Raising a lower bound a few operators at a time: 5 electrons in 7 orbitals of H₃C···H···BeH with H1 2.37 Å from C and 1.29 Å from Be

The reacting complex H₃C···H···BeH, with H1 2.37 Å from C and 1.29 Å from Be, in a straight line. Its heavy atoms lie along y. Bond lengths in Å: Be–H7 1.28. We keep 5 electrons in 7 delocalized ROHF/cc-pVDZ orbitals of the doublet, named by their main parts, and freeze the other 10. Filled in the mean field: 1 = σ(H1–Be) + σ(Be–H7), 2 = σ(H1–Be) − σ(Be–H7). Half filled: 3 = sp(C). Empty: 4 = px(Be), 5 = pz(Be), 6 = σ*(Be–H7) − σ*(H1–Be), 7 = σ*(Be–H7) + σ*(H1–Be).

Let a_p and b_p remove an up and a down electron from orbital p, and E_pq = a_p†a_q + b_p†b_q. Then H = Σ h_pq E_pq + ½ Σ (pq|rs) (E_pq E_rs − δ_qr E_ps) is defined by these rounded integrals, with h_pq = h_qp and (pq|rs) = (qp|rs) = (rs|pq). Any others are set to zero. That can drop small repulsion integrals, apart from their mean field, which we add to h. With that and the rounding, this H is only a model of the active space. Energies are in millihartree.
h11 = −1715, h22 = −1699, h33 = −1119, h44 = −1285, h55 = −1285, h66 = −1166, h77 = −794, h12 = −51, h13 = 23, h16 = 64, h17 = −17, h23 = 28, h26 = 38, h27 = −60, h36 = 35, h37 = −18, h67 = 43
(11|11) = 392, (11|22) = 405, (11|33) = 179, (11|44) = 332, (11|55) = 332, (11|66) = 376, (11|77) = 401, (22|22) = 424, (22|33) = 184, (22|44) = 323, (22|55) = 323, (22|66) = 385, (22|77) = 419, (33|33) = 580, (33|44) = 155, (33|55) = 155, (33|66) = 178, (33|77) = 179, (44|44) = 365, (44|55) = 327, (44|66) = 327, (44|77) = 328, (55|55) = 365, (55|66) = 327, (55|77) = 328, (66|66) = 379, (66|77) = 397, (77|77) = 435
(12|12) = 165, (13|13) = 6, (14|14) = 43, (15|15) = 43, (16|16) = 64, (17|17) = 51, (23|23) = 7, (24|24) = 14, (25|25) = 14, (26|26) = 74, (27|27) = 70, (36|36) = 4, (45|45) = 19, (46|46) = 46, (47|47) = 12, (56|56) = 46, (57|57) = 12, (67|67) = 129
(11|13) = −18, (11|16) = −34, (11|23) = −24, (11|26) = −3, (11|27) = 26, (11|36) = −9, (11|37) = 5, (22|12) = −4, (22|13) = −17, (22|16) = −53, (22|23) = −24, (22|27) = 41, (22|36) = −8, (22|37) = 4, (22|67) = 3, (33|12) = 58, (33|13) = 25, (33|16) = −16, (33|17) = 17, (33|23) = 33, (33|26) = −32, (33|27) = 14, (33|36) = 31, (33|37) = −9, (33|67) = −48, (44|13) = −18, (44|16) = 30, (44|23) = −19, (44|27) = −28, (44|36) = −13, (44|37) = 9, (55|13) = −18, (55|16) = 30, (55|23) = −19, (55|27) = −28, (55|36) = −13, (55|37) = 9, (66|13) = −16, (66|16) = −35, (66|23) = −21, (66|26) = −4, (66|27) = 40, (66|36) = −9, (66|37) = 3, (66|67) = −3, (77|13) = −17, (77|16) = −52, (77|23) = −24, (77|27) = 47, (77|36) = −9, (77|37) = 4
(12|13) = −11, (12|17) = 47, (12|23) = −3, (12|26) = −91, (12|36) = 8, (12|67) = −135, (13|23) = 6, (13|26) = 5, (13|27) = 3, (13|67) = 8, (14|34) = −6, (14|46) = 41, (15|35) = −6, (15|56) = 41, (16|27) = −62, (16|36) = −4, (16|37) = 5, (16|67) = 3, (17|26) = −55, (17|36) = 5, (17|67) = −57, (23|36) = 3, (24|47) = −11, (25|57) = −11, (26|36) = −6, (26|67) = 88, (27|36) = 4, (27|37) = −6, (34|46) = −6, (35|56) = −6, (36|67) = −7

E₀ is the lowest energy of this finite-basis H for 5 electrons with total spin 1/2. ⟨H⟩ is linear in the moments γ_pq = ⟨E_pq⟩ and Γ(pq|rs) = ⟨E_pq E_rs⟩ − δ_qr γ_ps, the spin-free one- and two-electron reduced density matrices (RDMs). As H is real, we can take the state to be real, with γ_pq = γ_qp and Γ(pq|rs) = Γ(rs|pq) = Γ(qp|sr). Minimizing ⟨H⟩ over all values of the moments that meet a chosen set of necessary conditions is a semidefinite program, and gives a lower bound (the variational 2-RDM method, or bootstrap).

Our operators are the excitations E_pq, the triplet excitations M_pq = √6 b_p†a_q, the singlet pairs S_pq = b_q a_p + b_p a_q, the triplet pairs T_pq = √6 a_q a_p, the hole pairs S† and T†, and c_p = √2 a_p and c†. The square roots only clear fractions. Averaging a state over all directions of its spin leaves γ and Γ unchanged, so we always do so, for trial states too. Then γ and Γ determine the averages of our operators' products. Normal ordering gives
⟨E_pq†E_rs⟩ = δ_pr γ_qs + Γ(qp|rs)
⟨M_pq†M_rs⟩ = 3δ_pr γ_qs − Γ(qp|rs) − 2Γ(qs|rp)
⟨S_pq†S_rs⟩ = Γ(pr|qs) + Γ(ps|qr)
⟨T_pq†T_rs⟩ = Γ(pr|qs) − Γ(ps|qr)
For holes, add 2δ_pq w_rs + 2δ_rs w_pq − δ_ps w_rq − δ_rq w_ps to each Γ(pq|rs), where w = δ − γ.

The N-representability conditions that we impose are:
- Sum rules, two for the number of electrons and one for the total spin: Σ γ_pp = 5, Σ_r Γ(pq|rr) = 4γ_pq and Σ Γ(pq|qp) = −4.
- Box bounds: 0 ≤ γ_pp ≤ 2, 0 ≤ Γ(pp|qq) ≤ 4, and any other γ is within ±1 and Γ within ±2.
- ⟨A†A⟩ ≥ 0 for each single operator A above.
- The square O†O has ⟨O†O⟩ ≥ 0 for every real combination O of the operators in a chosen basis, so that their moment matrix ⟨A†B⟩ is positive semidefinite. It has a block for each type of operator, and the constant 1 counts as type E. Complete blocks give the P (S, T), Q (S†, T†) and G (E, M) conditions.

This H is small enough to diagonalize, so we do that first. To make a trial state, we take the main kets of the exact lowest state, and optimize and round their amplitudes. This trial state, which we don't normalize, gives an upper bound. In its kets, pq creates the singlet pair a_p†b_q† + a_q†b_p†, pp creates a_p†b_p†, and a lone p creates a_p†.
ψ = 200|11 22 3⟩ − 15|11 66 3⟩ − 11|22 44 3⟩ − 11|22 55 3⟩ − 10|22 66 3⟩ − 8|12 67 3⟩ − 7|11 77 3⟩ − 5|22 77 3⟩ + 3|16 22 3⟩ − 2|11 66 2⟩ − 2|22 44 1⟩ − 2|22 55 1⟩ − |11 23 6⟩ + |16 27 3⟩ − |16 44 3⟩ − |16 55 3⟩ + |22 67 1⟩ + |26 33 1⟩ + |66 77 3⟩
Its energy is U ≈ −5154.841, and its correlation energy, counted from its first ket, is 27. The orbitals hold 1.97, 1.98, 1.00, 0.01, 0.01, 0.02 and 0.01 electrons. By the gap we mean U minus the lower bound, and by a gain or loss a rise or fall of the lower bound. We also solve with complete blocks beforehand, and use that bound and E₀ to judge our progress and decide when to stop.

We start from the 138 operators that come nearest to annihilating ψ, and add 8 by a quick search that, after each solve, takes the candidate with the highest estimated gain per operator. That gives this basis:
Block E: all but the constant, E11, E22, E32, E33, E41, E42, E43, E51, E52, E53, E63, E71, E72 and E73
Block M: all but M31, M32, M33, M41, M42, M43, M51, M52, M53, M61, M62, M63, M71, M72 and M73
Block S: all but S12
Block S†: all but S34†, S35†, S36†, S37†, S44†, S45†, S46†, S47†, S55†, S56†, S57†, S66† and S77†
Block T: all but T12, T13 and T23
Block T†: T12†, T13†, T14†, T15†, T16†, T17†, T23†, T24†, T25†, T26†, T27†
Block c: c4, c5, c6, c7
Block c†: c1†, c2†
The bound is then −5186.5.

At each step we look for single operators or small groups that would rule out the current minimizer, and shortlist them, mainly by cheap estimates that use ψ. We try each candidate by solving again, and keep the one that raises the bound most per operator. Those that we show or work through are picked afterwards: the winner, and a sample that favours large gains and violations. Choices are made before rounding, and ties or very near ties are broken arbitrarily. Gains, losses and computed bounds follow from the rounded gaps, so a very small gain or loss shows as zero. Moments, matrix entries, weights and other diagnostics are each rounded from unrounded values, so they can disagree in the last digits, or show as zero when small. Numbers are computed in floating point unless they are called proved. Proved bounds are rounded outwards, and the windows between them come from the printed numbers, as do percentages. By the minimizer we mean the optimal moments, taken near their analytic centre if they aren't unique.

The dual solution is a certificate: it writes ⟨H⟩ as the bound plus nonnegative terms, such as weighted squares. A term's slack is its value in ψ, so the slacks add up to the gap and show where the bound, or ψ, falls short. In a tight certificate, an operator's square can therefore have a large weight only if the operator nearly annihilates ψ. A certificate's split into squares isn't unique, so squares that we quote in different places can come from different splits. If a square averages to −v at the minimizer, forcing it up to zero should raise the bound by about kv²/2, where k is its stiffness. A new operator often gains more than that, since it allows other squares too. One extra solve gives the stiffness of every square: 1/k = gᵀ(∇²Φ)⁻¹g, where g is the gradient of that average with respect to the independent moments, and Φ = −μ Σ log det is the interior-point solver's barrier, summed over the blocks and scalar inequalities, at the central path's point with μ = gap/200.

Step 1. The gap is 31.7. We try 29 candidates, and show 10.
Slack in each block or other part of the certificate, leaving out any that rounds to zero: E 7.4, M 4.4, S 11.9, S† 7.4, T 0.5, T† 0.1.
Terms with most slack, taking at most one from each block: the square of S77 + 0.54 S66 + 0.53 S44 + 0.53 S55 + … with weight 69 has 7; the square of S12† − 0.25 S26† − 0.22 S22† − 0.21 S67† + … with weight 165 has 6.
(a) The minimizer has Γ(17|26) = 0.20 (0.07 in ψ; coefficient −110 in ⟨H⟩, counting every term with this moment), Γ(16|27) = 0.20 (0.10 in ψ; coefficient −124 in ⟨H⟩), Γ(11|22) = 3.83, Γ(12|21) = −1.88, Γ(66|77) = 0.00 and Γ(67|76) = 0.00. For O = S67 − 0.2 S12,
⟨O†O⟩ = [Γ(66|77) + Γ(67|76)] + 0.04[Γ(11|22) + Γ(12|21)] − 0.4[Γ(16|27) + Γ(17|26)] = 0.000 + 0.078 − 0.160 = −0.082, against 0.026 in ψ.
Adding S12 would give the enlarged matrix the lowest eigenvalue −0.095, whose eigenvector's square has stiffness 100, which suggests a gain of 0.5. It gains 16.6.
(b) The minimizer has Γ(22|22) = 1.87 (1.97 in ψ). For A = S22† and B = S66†,
⟨A†A⟩ = 4 − 4γ22 + 2Γ(22|22) = 0.007
⟨A†B⟩ = 2Γ(26|26) = −0.37, ⟨B†B⟩ = 4 − 4γ66 + 2Γ(66|66) = 3.90
So O = A + 0.1B has ⟨O†O⟩ = −0.028, against 0.0079 in ψ.
Adding S66† would give eigenvalue −0.051 and stiffness 580, so we expect 0.8. It gains 2.4.
Gains from other candidates: the constant → 1.0; E72 → 5.9; M61 → 1.9; M63 → 0.2; M72 → 1.3; S44†, S55† and S66† → 6.5; T13 → 0.2; T23 → 0.4.
We keep S12. To see why S67 and S12 go together, note that S67|12 67 3⟩ = −2 S12|11 22 3⟩ and S67|16 27 3⟩ = S12|11 22 3⟩. In ψ, |12 67 3⟩, |16 27 3⟩ and |11 22 3⟩ have amplitudes −8, 1 and 200, so they cancel in S67 − 0.085 S12. Its square averages to 0.00011 in ψ, against 0.014 for S67 alone. The new certificate has S12 in the square of S67 + 0.11 S26 − 0.1 S12 − 0.05 S17 + …, with weight 443, and its cross terms with S12 supply −93 of the coefficient −110 of Γ(17|26) in ⟨H⟩.

Step 2. The gap is 15.11. We try 30 candidates, and show 8.
Slack by part: E 4.6, M 1.5, S 6.3, S† 2.0, T 0.7.
Terms with most slack: the square of S66 + 0.94 S77 + 0.93 S44 + 0.93 S55 + … with weight 40 has 4.0; the square of E67 − 0.88 E12 + 0.64 E26 − 0.63 E21 + … with weight 81 has 2.2; the square of S12† − 0.9 S22† − 0.68 S26† − 0.66 S11† + … with weight 25 has 1.6.
The off-diagonal moments that lower the minimizer's energy most, relative to ψ, are Γ(16|22) = 0.14 (0.06 in ψ; coefficient −106 in ⟨H⟩), γ27 = 0.05 (0.00 in ψ; coefficient −120 in ⟨H⟩), Γ(14|14) = −0.22 (−0.11 in ψ; coefficient 43 in ⟨H⟩) and Γ(15|15) = −0.22 (−0.11 in ψ; coefficient 43 in ⟨H⟩).
The minimizer has Γ(16|27) = 0.129 (0.098 in ψ; coefficient −124 in ⟨H⟩) and Γ(16|16) = −0.14 (−0.10 in ψ; coefficient 64 in ⟨H⟩). For A = E16, B = E27, C = E61 and D = E72,
⟨A†A⟩ = γ66 + Γ(16|61) = 0.019
⟨A†B⟩ = Γ(16|72) = −0.0042, ⟨B†B⟩ = γ77 + Γ(27|72) = 0.017
⟨A†C⟩ = Γ(16|16) = −0.139, ⟨B†C⟩ = Γ(16|27) = 0.129, ⟨C†C⟩ = γ11 + Γ(16|61) = 1.95
⟨A†D⟩ = Γ(16|27) = 0.129, ⟨B†D⟩ = Γ(27|27) = −0.113, ⟨C†D⟩ = Γ(16|72) = 0.00, ⟨D†D⟩ = γ22 + Γ(27|72) = 1.93
So O = A − 0.9B + 0.1C − 0.1D has ⟨O†O⟩ = −0.018, against 0.0021 in ψ.
Adding E72 would give eigenvalue −0.018 and stiffness 3000, so we expect 0.49. It gains 1.24.
Other candidates:
add | lowest eigenvector of the enlarged matrix | eigenvalue −v | eigenvector's square in ψ | k | kv²/2 | gain
E63 | 0.7 E23 + 0.6 E27 + 0.3 E63 − 0.2 E16 + … | −0.066 | 0.085 | 150 | 0.33 | 0.84
M33 | 0.7 M26 + 0.4 M17 + 0.3 M27 − 0.2 M33 + … | −0.042 | 0.082 | 140 | 0.12 | 0.46
M41 | M14 − 0.1 M41 − 0.06 M34 − 0.04 M46 + … | −0.044 | 0.020 | 240 | 0.23 | 0.31
S44†, S55†, S66† | 0.8 S11† + 0.4 S22† + 0.2 S16† + 0.1 S27† + … | −0.12 | 0.034 | 360 | 2.6 | 4.02
S55†, S66† | 0.8 S11† + 0.5 S22† + 0.3 S16† + 0.1 S27† + … | −0.084 | 0.031 | 450 | 1.6 | 2.47
S66† | 0.7 S22† + 0.6 S11† + 0.3 S16† + 0.1 S66† + … | −0.053 | 0.024 | 650 | 0.91 | 1.54
T23 | 0.8 T67 − 0.5 T36 − 0.2 T23 + 0.1 T27 + … | −0.050 | 0.082 | 200 | 0.25 | 0.44
We keep S66†. Note that S22†|11 66 3⟩ = S66†|11 22 3⟩. These kets have amplitudes −15 and 200 in ψ, so they cancel in S22† + 0.075 S66†. Its square averages to 0.0054 in ψ, against 0.027 for S22† alone.

Step 3. The gap is 13.57. We try 28 candidates, and show 7.
The minimizer has Γ(27|36) = −0.18 (0.00 in ψ; coefficient 8 in ⟨H⟩), Γ(26|37) = 0.17 (0.00 in ψ; coefficient 0 in ⟨H⟩), Γ(22|33) = 1.94, Γ(23|32) = −0.95, Γ(66|77) = 0.013 and Γ(67|76) = 0.007. For O = T67 − 0.1 T23,
⟨O†O⟩ = [Γ(66|77) − Γ(67|76)] + 0.01[Γ(22|33) − Γ(23|32)] − 0.2[Γ(26|37) − Γ(27|36)] = 0.006 + 0.029 − 0.070 = −0.035, against 0.030 in ψ.
Adding T23 would give eigenvalue −0.053 and stiffness 260, so we expect 0.37. It gains 0.48.
Other candidates:
add | eigenvector | −v | in ψ | k | kv²/2 | gain
E32 | 0.9 E36 + 0.3 E26 + 0.2 E32 + 0.2 E37 + … | −0.018 | 0.053 | 550 | 0.09 | 0.14
E63 | 0.7 E27 + 0.6 E23 + 0.3 E63 − 0.2 E16 + … | −0.059 | 0.073 | 220 | 0.38 | 0.88
E72 | 0.7 E27 − 0.5 E16 + 0.3 E36 + 0.1 E72 + … | −0.019 | 0.012 | 2700 | 0.49 | 1.29
M62 | 0.5 M37 − 0.4 M12 − 0.4 M13 − 0.08 M62 + … | −0.026 | 0.034 | 480 | 0.16 | 0.69
S44†, S55† | 0.9 S11† + 0.2 S22† + 0.1 S27† − 0.1 S13† + … | −0.088 | 0.031 | 350 | 1.4 | 2.48
T12 | 0.7 T26 − 0.7 T17 − 0.1 T67 + 0.05 T12 + … | −0.012 | 0.0092 | 3600 | 0.26 | 0.34
We keep E72. Note that E27|11 77 3⟩ = E72|11 22 3⟩. These kets have amplitudes −7 and 200 in ψ, so they cancel in E27 + 0.035 E72. Its square averages to 0.0049 in ψ, against 0.0073 for E27 alone.

Step 4. The gap is 12.28. We try 29 candidates, and show 9.
The minimizer has γ16 = 0.09 (0.03 in ψ; coefficient 128 in ⟨H⟩) and Γ(12|33) = −0.04 (0.00 in ψ; coefficient 116 in ⟨H⟩). For A = E33, B = E21, C = E26 and D = E11,
⟨A†A⟩ = γ33 + Γ(33|33) = 0.994
⟨A†B⟩ = Γ(12|33) = −0.038, ⟨B†B⟩ = γ11 + Γ(12|21) = 0.032
⟨A†C⟩ = Γ(26|33) = 0.037, ⟨B†C⟩ = γ16 + Γ(12|26) = 0.010, ⟨C†C⟩ = γ66 + Γ(26|62) = 0.030
⟨A†D⟩ = Γ(11|33) = 1.944, ⟨B†D⟩ = Γ(11|12) = −0.012, ⟨C†D⟩ = Γ(11|26) = 0.012, ⟨D†D⟩ = γ11 + Γ(11|11) = 3.89
So O = A + 0.8B − 0.8C − 0.5D has ⟨O†O⟩ = −0.051, against 0.038 in ψ.
Adding E11 and E33 would give eigenvalue −0.048 and stiffness 530, so we expect 0.61. They gain 2.42, and separately they gain 0.36 and 1.01.
Other candidates:
add | eigenvector | −v | in ψ | k | kv²/2 | gain
E33 | 0.7 E16 + 0.4 E26 − 0.3 E12 − 0.1 E33 + … | −0.015 | 0.017 | 2700 | 0.30 | 1.01
E71 | 0.6 E26 − 0.5 E17 − 0.4 E21 − 0.09 E71 + … | −0.014 | 0.010 | 7200 | 0.71 | 1.48
M61 | 0.6 M27 − 0.5 M66 − 0.5 M77 + 0.08 M61 + … | −0.020 | 0.020 | 1000 | 0.20 | 0.83
M63 | 0.7 M23 − 0.5 M27 − 0.4 M13 − 0.08 M63 + … | −0.016 | 0.036 | 660 | 0.08 | 0.18
S44†, S55† | 0.9 S11† + 0.2 S22† + 0.1 S16† + 0.1 S44† + … | −0.088 | 0.031 | 330 | 1.3 | 2.28
S55† | 0.9 S11† + 0.2 S22† + 0.2 S16† + 0.1 S55† + … | −0.042 | 0.030 | 430 | 0.38 | 0.88
T12 | 0.7 T26 − 0.6 T17 + 0.2 T67 + 0.06 T12 + … | −0.018 | 0.015 | 3100 | 0.50 | 0.64
T23 | 0.9 T67 − 0.4 T36 − 0.2 T37 − 0.1 T23 + … | −0.030 | 0.049 | 340 | 0.15 | 0.23
We keep E71.

Step 5. The gap is 10.80. We try 30 candidates, and show 8.
Slack by part: E 3.0, M 1.5, S 4.5, S† 1.3, T 0.5.
Terms with most slack: the square of S44 + S55 + 0.6 S66 + 0.57 S77 + … with weight 43 has 3.0; the square of E12 − 0.77 E67 − 0.72 E26 + 0.46 E21 + … with weight 82 has 1.6.
(a) The minimizer has Γ(11|11) = 1.929 (1.97 in ψ), Γ(14|14) = −0.22 (−0.11 in ψ; coefficient 43 in ⟨H⟩), Γ(15|15) = −0.22 (−0.11 in ψ; coefficient 43 in ⟨H⟩), γ11 = 1.959, γ44 = 0.03, γ55 = 0.03, Γ(44|44) = 0.03, Γ(45|45) = 0.03 and Γ(55|55) = 0.03. For O = S11† + 0.1 S44† + 0.1 S55†,
⟨O†O⟩ = [4 − 4γ11 + 2Γ(11|11)] + 0.01[4 − 4γ44 + 2Γ(44|44)] + 0.01[4 − 4γ55 + 2Γ(55|55)] + 0.4Γ(14|14) + 0.4Γ(15|15) + 0.04Γ(45|45) = 0.022 + 0.039 + 0.039 − 0.088 − 0.088 + 0.001 = −0.075, against 0.030 in ψ.
Adding S44† and S55† would give eigenvalue −0.087 and stiffness 350, so we expect 1.3. They gain 2.22, and separately they gain 0.86 and 0.86.
(b) The minimizer has Γ(12|33) = −0.04 (0.00 in ψ; coefficient 116 in ⟨H⟩) and Γ(26|33) = 0.04 (0.00 in ψ; coefficient −64 in ⟨H⟩). For A = E12, B = E33, C = E26 and D = E22,
⟨A†A⟩ = γ22 + Γ(12|21) = 0.011
⟨A†B⟩ = Γ(12|33) = −0.040, ⟨B†B⟩ = γ33 + Γ(33|33) = 0.994
⟨A†C⟩ = Γ(12|62) = 0.005, ⟨B†C⟩ = Γ(26|33) = 0.044, ⟨C†C⟩ = γ66 + Γ(26|62) = 0.03
⟨A†D⟩ = Γ(12|22) = −0.016, ⟨B†D⟩ = Γ(22|33) = 1.943, ⟨C†D⟩ = γ26 + Γ(22|26) = 0.035, ⟨D†D⟩ = γ22 + Γ(22|22) = 3.86
So O = A + B − 0.6C − 0.5D has ⟨O†O⟩ = −0.064, against 0.043 in ψ.
Adding E22 and E33 would give eigenvalue −0.048 and stiffness 820, so we expect 0.94. They gain 2.44, and separately they gain 0.32 and 0.98.
Gains from other candidates: E33 → 0.98; E41 → 0.31; E73 → 0.30; M31 → 0.08; S55† → 0.86; T12 → 0.48.
We keep E22 and E33. Note that E33|11 22 3⟩ = 0.5 E22|11 22 3⟩. So this ket of ψ is annihilated by E33 − 0.5 E22. Its square averages to 0.009 in ψ, against 1.0 for E33 alone. The new certificate has E22 in the square of E12 − 0.95 E26 − 0.92 E67 + 0.76 E33 − 0.38 E22 + …, with weight 35, and its cross terms with E22 supply 26 of the coefficient 76 of γ26 in ⟨H⟩.

Step 6. The gap is 8.36. We try 29 candidates, and show 13.
(a) The minimizer has Γ(14|14) = −0.19 (−0.11 in ψ; coefficient 43 in ⟨H⟩), Γ(15|15) = −0.19 (−0.11 in ψ; coefficient 43 in ⟨H⟩), Γ(11|11) = 1.951 (1.966 in ψ), γ11 = 1.972, γ44 = 0.02, γ55 = 0.02, Γ(44|44) = 0.02, Γ(45|45) = 0.02 and Γ(55|55) = 0.02. For O = S11† + 0.1 S44† + 0.1 S55†,
⟨O†O⟩ = [4 − 4γ11 + 2Γ(11|11)] + 0.01[4 − 4γ44 + 2Γ(44|44)] + 0.01[4 − 4γ55 + 2Γ(55|55)] + 0.4Γ(14|14) + 0.4Γ(15|15) + 0.04Γ(45|45) = 0.014 + 0.040 + 0.040 − 0.076 − 0.076 + 0.001 = −0.057, against 0.030 in ψ.
Adding S44† and S55† would give eigenvalue −0.068 and stiffness 570, so we expect 1.3. They gain 1.65, and separately they gain 0.69 and 0.69.
(b) The minimizer has Γ(23|36) = −0.21 (−0.01 in ψ; coefficient 6 in ⟨H⟩). For A = M26, B = M33 and C = M62,
⟨A†A⟩ = 3γ66 − 2Γ(22|66) − Γ(26|62) = 0.059
⟨A†B⟩ = −2Γ(23|36) − Γ(26|33) = 0.40, ⟨B†B⟩ = 3γ33 − 3Γ(33|33) = 2.99
⟨A†C⟩ = −3Γ(26|26) = 0.52, ⟨B†C⟩ = −2Γ(23|36) − Γ(26|33) = 0.40, ⟨C†C⟩ = 3γ22 − 2Γ(22|66) − Γ(26|62) = 5.82
So O = A − 0.1B − 0.1C has ⟨O†O⟩ = −0.029, against 0.044 in ψ.
Adding M33 and M62 would give eigenvalue −0.042 and stiffness 350, so we expect 0.31. They gain 0.70, and separately they gain 0.16 and 0.40.
(c) The minimizer has Γ(23|36) = −0.206 (−0.01 in ψ; coefficient 6 in ⟨H⟩), γ33 = 0.997, Γ(23|32) = −0.976 and Γ(36|63) = 0.01. For O = E23 + 0.2 E63,
⟨O†O⟩ = [γ33 + Γ(23|32)] + 0.04[γ33 + Γ(36|63)] + 0.4Γ(23|36) = 0.021 + 0.040 − 0.082 = −0.021, against 0.046 in ψ.
Adding E63 would give eigenvalue −0.048 and stiffness 230, so we expect 0.26. It gains 0.56.
Gains from other candidates: the constant → 0.57; E11 → 0.57; E73 → 0.35; M71 → 0.21; S44† → 0.69; S44†, S55† and S77† → 2.34; S55† → 0.69; S77† → 0.46; T12 → 0.44; T13 → 0.07.
We keep S44† and S55†. Note that S11†|22 44 3⟩ = S44†|11 22 3⟩. These kets have amplitudes −11 and 200 in ψ, so they cancel in S11† + 0.055 S44†. Its square averages to 0.024 in ψ, against 0.036 for S11† alone. The new certificate has S44† in the square of S11† + 0.6 S22† − 0.15 S13† + 0.08 S44† + …, with weight 37, and its cross terms with S44† supply 12 of the coefficient 43 of Γ(14|14) in ⟨H⟩.

Step 7. The gap is 6.71. We try 28 candidates, and show 6.
Slack by part: E 2.7, M 0.8, S 2.0, S† 0.9, T 0.3.
add | eigenvector | −v | in ψ | k | kv²/2 | gain
E63 | 0.7 E23 + 0.6 E27 + 0.2 E13 + 0.2 E63 + … | −0.055 | 0.056 | 240 | 0.36 | 0.69
M33, M62, M73 | 0.9 M26 + 0.4 M37 − 0.1 M66 − 0.1 M33 + … | −0.038 | 0.054 | 390 | 0.28 | 0.73
M71 | 0.5 M67 + 0.4 M17 + 0.4 M37 − 0.05 M71 + … | −0.0082 | 0.021 | 1300 | 0.04 | 0.22
S36† | 0.9 S23† + 0.3 S11† + 0.2 S13† + 0.2 S36† + … | −0.039 | 0.046 | 160 | 0.12 | 0.15
S77† | 0.7 S11† + 0.6 S22† + 0.2 S27† + 0.06 S77† + … | −0.013 | 0.0060 | 7600 | 0.64 | 0.69
T12 | 0.7 T26 − 0.7 T17 + 0.07 T37 + 0.04 T12 + … | −0.0087 | 0.0062 | 7100 | 0.27 | 0.45
We keep E63.

Step 8. The gap is 6.02. We try 28 candidates, and show 10.
add | eigenvector | −v | in ψ | k | kv²/2 | gain
1 | 0.5 E27 + 0.5 E33 − 0.2 E67 − 0.6 + … | −0.0025 | 0.0013 | 42000 | 0.13 | 0.29
M32 | 0.5 M27 − 0.5 M37 + 0.4 M66 + 0.04 M32 + … | −0.0014 | 0.016 | 940 | <0.01 | 0.01
M51 | M15 − 0.1 M65 + 0.1 M25 − 0.07 M51 + … | −0.0053 | 0.0036 | 730 | 0.01 | 0.00
M61 | 0.6 M11 − 0.4 M66 − 0.4 M77 + 0.06 M61 + … | −0.015 | 0.024 | 2300 | 0.26 | 0.57
M62 | 0.6 M67 + 0.5 M26 − 0.5 M17 − 0.08 M62 + … | −0.012 | 0.013 | 1500 | 0.11 | 0.38
M62, M71 | 0.7 M26 − 0.7 M17 − 0.2 M13 + 0.2 M36 + … | −0.026 | 0.0082 | 490 | 0.17 | 0.46
M63 | 0.7 M66 + 0.6 M77 + 0.3 M27 + 0.03 M63 + … | −0.0025 | 0.0056 | 4500 | 0.01 | 0.09
S36† | 0.7 S11† + 0.6 S23† + 0.2 S36† − 0.1 S22† + … | −0.014 | 0.031 | 370 | 0.04 | 0.10
S77† | 0.8 S11† + 0.6 S22† + 0.2 S27† + 0.06 S77† + … | −0.013 | 0.0061 | 7700 | 0.65 | 0.68
T12 | 0.7 T17 − 0.7 T26 + 0.2 T67 − 0.04 T12 + … | −0.0080 | 0.0050 | 9000 | 0.29 | 0.45
We keep S77†.

Step 9. The gap is 5.34. We try 29 candidates.
As a check, we then solve for each operator not yet in block E, with these gains: the constant → 0.22; E11 → 0.22; E32 → 0.06; E41 → 0.00; E42 → 0.00; E43 → 0.00; E51 → 0.00; E52 → 0.00; E53 → 0.00; E73 → 0.03.
And for each not yet in block M: M31 → 0.01; M32 → 0.01; M33 → 0.03; M41 → 0.00; M42 → 0.00; M43 → 0.00; M51 → 0.00; M52 → 0.00; M53 → 0.00; M61 → 0.63; M62 → 0.35; M63 → 0.10; M71 → 0.19; M72 → 0.17; M73 → 0.05.
And for each not yet in block S†: S34† → 0.00; S35† → 0.00; S36† → 0.13; S37† → 0.11; S45† → 0.00; S46† → 0.00; S47† → 0.00; S56† → 0.00; S57† → 0.00.
And for each not yet in block T: T12 → 0.47; T13 → 0.07; T23 → 0.03.
The best of these is also the best of our candidates. We keep M61.

Step 10. The gap is 4.71. We try 29 candidates, and show 10.
Slack by part: E 1.92, M 0.95, S 1.25, S† 0.48, T 0.11.
Terms with most slack: the square of E26 − 0.94 E12 + 0.77 E67 − 0.45 E17 + … with weight 73 has 0.9; the square of M77 + 0.89 M66 − 0.82 M11 − 0.28 M27 + … with weight 26 has 0.7.
Off the diagonal, the energy is lowered most by Γ(16|22) = 0.089 (0.056 in ψ; coefficient −106 in ⟨H⟩), Γ(16|27) = 0.122 (0.098 in ψ; coefficient −124 in ⟨H⟩) and γ36 = −0.04 (0.00 in ψ; coefficient 70 in ⟨H⟩).
add | eigenvector | −v | in ψ | k | kv²/2 | gain
1 | 0.5 E33 + 0.4 E27 + 0.3 E12 − 0.6 + … | −0.0015 | 0.0022 | 52000 | 0.06 | 0.16
E11 | 0.5 E33 + 0.4 E27 − 0.3 E11 − 0.3 E67 + … | −0.0037 | 0.0044 | 4200 | 0.03 | 0.16
M33, M62, M71 | 0.9 M26 − 0.3 M17 − 0.2 M13 − 0.09 M62 + … | −0.030 | 0.026 | 400 | 0.18 | 0.37
M41 | M14 + 0.2 M24 − 0.1 M64 − 0.07 M41 + … | −0.0018 | 0.0023 | 900 | <0.01 | 0.00
M51 | M15 + 0.2 M25 − 0.1 M65 − 0.07 M51 + … | −0.0018 | 0.0023 | 900 | <0.01 | 0.00
M62 | 0.6 M67 − 0.4 M17 + 0.3 M76 − 0.06 M62 + … | −0.0026 | 0.0088 | 1800 | 0.01 | 0.06
S36† | 0.7 S23† + 0.7 S11† + 0.2 S36† + 0.1 S22† + … | −0.013 | 0.030 | 380 | 0.03 | 0.09
S37† | 0.9 S11† − 0.4 S22† + 0.1 S12† + 0.1 S37† + … | −0.011 | 0.014 | 680 | 0.04 | 0.12
T12 | 0.7 T17 − 0.6 T26 + 0.3 T67 − 0.024 T12 + … | −0.0032 | 0.0014 | 18000 | 0.09 | 0.17
T12, T23 | 0.7 T17 − 0.7 T26 + 0.2 T67 − 0.1 T27 + … | −0.0053 | 0.0053 | 8700 | 0.12 | 0.29
We keep T12. The new certificate has T12 in the square of T17 − 0.87 T26 − 0.12 T27 − 0.018 T12 + …, with weight 62.

Step 11. The gap is 4.54. We try 28 candidates, and show 7.
add | eigenvector | −v | in ψ | k | kv²/2 | gain
1 | 0.5 E33 + 0.3 E27 + 0.3 E12 − 0.6 + … | −0.0013 | 0.0019 | 47000 | 0.04 | 0.14
E11 | 0.5 E33 − 0.3 E67 − 0.3 E11 + 0.3 E12 + … | −0.0032 | 0.0039 | 4500 | 0.02 | 0.14
M33, M62 | 0.9 M26 − 0.1 M66 + 0.1 M76 − 0.1 M33 + … | −0.012 | 0.042 | 570 | 0.04 | 0.09
M33, M62, M71 | 0.9 M26 − 0.4 M17 − 0.2 M13 − 0.09 M33 + … | −0.031 | 0.026 | 400 | 0.19 | 0.34
M63 | 0.6 M66 + 0.6 M77 + 0.3 M67 + 0.04 M63 + … | −0.0036 | 0.0067 | 6000 | 0.04 | 0.14
S36† | 0.7 S11† + 0.6 S23† + 0.2 S36† + 0.1 S22† + … | −0.014 | 0.031 | 320 | 0.03 | 0.08
S37† | 0.8 S11† − 0.5 S22† + 0.2 S12† + 0.1 S37† + … | −0.010 | 0.013 | 780 | 0.04 | 0.11
We keep the constant.

Step 12. The gap is 4.40. We try 26 candidates, and show 10.
(a) The minimizer has Γ(22|36) = −0.10 (0.00 in ψ; coefficient −16 in ⟨H⟩) and Γ(23|62) = 0.05 (0.00 in ψ; coefficient 0 in ⟨H⟩). For A = T17, B = T26, C = T23 and D = T12,
⟨A†A⟩ = Γ(11|77) − Γ(17|71) = 0.0159
⟨A†B⟩ = Γ(12|76) − Γ(16|72) = 0.0178, ⟨B†B⟩ = Γ(22|66) − Γ(26|62) = 0.0237
⟨A†C⟩ = Γ(12|73) − Γ(13|72) = 0.001, ⟨B†C⟩ = Γ(22|36) − Γ(23|62) = −0.147, ⟨C†C⟩ = Γ(22|33) − Γ(23|32) = 2.93
⟨A†D⟩ = Γ(11|27) − Γ(12|71) = 0.04, ⟨B†D⟩ = Γ(12|26) − Γ(16|22) = −0.10, ⟨C†D⟩ = Γ(12|23) − Γ(13|22) = −0.01, ⟨D†D⟩ = Γ(11|22) − Γ(12|21) = 5.88
So O = A − B − 0.05C − 0.02D has ⟨O†O⟩ = −0.0067, against 0.0089 in ψ.
Adding T23 would give eigenvalue −0.0039 and stiffness 9100, so we expect 0.07. It gains 0.18.
(b) The minimizer has γ36 = −0.05 (0.00 in ψ; coefficient 70 in ⟨H⟩) and Γ(66|66) = 0.0184 (0.0161 in ψ). For A = M66, B = M77 and C = M63,
⟨A†A⟩ = 3γ66 − 3Γ(66|66) = 0.0283
⟨A†B⟩ = −Γ(66|77) − 2Γ(67|76) = −0.0232, ⟨B†B⟩ = 3γ77 − 3Γ(77|77) = 0.0215
⟨A†C⟩ = 3γ36 − 3Γ(36|66) = −0.154, ⟨B†C⟩ = −Γ(36|77) − 2Γ(37|76) = 0.001, ⟨C†C⟩ = 3γ33 − 2Γ(33|66) − Γ(36|63) = 2.94
So O = A + B + 0.05C has ⟨O†O⟩ = −0.0046, against 0.010 in ψ.
Adding M63 would give eigenvalue −0.0045 and stiffness 6700, so we expect 0.07. It gains 0.20.
Gains from other candidates: E32 → 0.05; E51 → 0.00; M31, M62 and M71 → 0.21; M33, M62 and M71 → 0.31; M41 → 0.00; S36† → 0.05; S37† → 0.08; T13 → 0.18.
We keep M63.

Step 13. The gap is 4.20. We try 26 candidates, and show 4.
Gains from some candidates: M31 → 0.03; M72 → 0.08; S36† → 0.05; T13 → 0.08.
A larger group can help where its members can't. So when progress is slow, we may also add many of a block's operators at once, and repeatedly drop those that the certificate needs least. Of the groups along the way that are small enough for one step (never over 14) and keep over 15% of the gain that the pruning starts with, we take the one that gains most per operator. Blocks that are hardly violated or lack fewer than four operators are left out. A dash means that the operators added gain too little to be worth pruning, or that pruning left no such group.
block | lowest eigenvalue if complete | missing operators | gain from all | group left by pruning | its gain | per operator
E | −0.0067 | 9 | 0.08 | – | – | –
M | −0.025 | 13 | 0.76 | M33, M62, M71, M72 | 0.61 | 0.15
S† | −0.017 | 9 | 0.13 | – | – | –
We keep M33, M62, M71 and M72.

With 18 operators added, the bound is −5158.43 and the gap is 3.59. We stop here, because little is left to gain in this way.

To judge what completing one block would gain, we can add up kv²/2 over the negative eigenvectors that it would have at the last minimizer:
block | lowest eigenvalue | Σ kv²/2 | gain
E | −0.0020 | 0.01 | 0.07
M | −0.0048 | 0.05 | 0.15
S† | −0.0053 | 0.02 | 0.05
T | −0.00087 | 0.02 | 0.07
T† | 0.0068 | 0 | 0.00
Completing every block, which gives all of P, Q and G, would leave a gap of 3.21. Adding the T1 and T2 conditions as well, ⟨O†O + OO†⟩ ≥ 0 for every cubic O, would leave 0.603.

To see which of the first 12 choices still matter, we take each out of the final basis in turn:
operators | gain when added | loss if removed now
S12 | 16.6 | 0.76
S66† | 1.54 | 1.32
E72 | 1.29 | 0.92
E71 | 1.48 | 0.41
E22, E33 | 2.44 | 1.39
S44†, S55† | 1.65 | 1.53
E63 | 0.69 | 0.55
S77† | 0.68 | 0.59
M61 | 0.63 | 0.50
T12 | 0.17 | 0.18
1 | 0.14 | 0.10
M63 | 0.20 | 0.05

A cheaper search takes the candidate with the highest score per operator at each step, without trying the others. Let −v be the lowest eigenvalue that the candidate's block would have at the minimizer, and s the average in ψ of that eigenvector's square. To offset the factors √6, we divide the violations in blocks M, T and T† by 3 before comparing them. From the same start, each score picks up to 13 operators, and stops sooner if it finds no candidate that fits. These are its picks, and the gap after each:
By the violation v: S12 → 15.11; E63 → 14.27; S66† → 12.69; S44† and S55† → 10.10; E22 and E33 → 7.59; S77† → 6.46; S36† → 6.37; E72 → 5.79; E32 → 5.74; E71 → 5.14; M61 → 4.55.
By the relative violation v/(v + s): S66† → 29.26; S12 → 13.57; E41 → 13.33; E51 → 12.64; S77† → 11.91; E72 → 10.71; E71 → 9.33; S44† → 8.80; S55† → 7.37; T12 → 6.86; E63 → 6.21; E11 and E33 → 4.84.
By their product v²/(v + s): S12 → 15.11; S66† → 13.57; S44† and S55† → 11.09; E63 → 10.10; E11 and E33 → 7.92; E22 → 7.16; S77† → 6.23; E72 → 5.68; S36† → 5.62; E71 → 5.06; E32 → 4.96.
By the estimate kv²/2, capped at gap × v/(v + s): E72 → 25.77; S66† → 23.70; S44† and S55† → 20.46; S77† → 17.97; E22 and E33 → 13.84; M62 and M71 → 11.79; S12 → 6.20; E63 → 5.54; M61 and M72 → 4.61.
The search above left 4.40 after 13 operators.

The sum-of-squares certificate for the conditions that we chose, rounded to rational numbers and verified in exact arithmetic, proves E₀ ≥ −5158.44. These are some of its main squares:
weight | operator | slack
187 | E27 − 0.43 E16 + 0.13 E17 − 0.23 + … | 0.24
179 | S67 − 0.3 S17 + 0.3 S26 + 0.11 S77 + … | 0.03
121 | E26 − 0.55 E12 + 0.51 E67 − 0.51 E17 + … | 0.45
61 | M27 − 0.45 M16 − 0.15 M22 + 0.12 M44 + … | 0.07
51 | S11† + 0.64 S22† − 0.16 S13† − 0.12 S16† + … | 0.18
37 | M17 − 0.76 M26 − 0.2 M12 − 0.17 M67 + … | 0.10
Since E27 takes an electron from the nearly empty orbital 7, it nearly annihilates ψ, and its square averages to only 0.0073 there.

With the trial state, we have proved −5158.44 ≤ E₀ ≤ −5154.84, a window of 3.60, or 13% of ψ's correlation energy. Our earlier diagonalization gave E₀ ≈ −5155.30, so the lower bound is off by 3.14 and the upper by 0.46.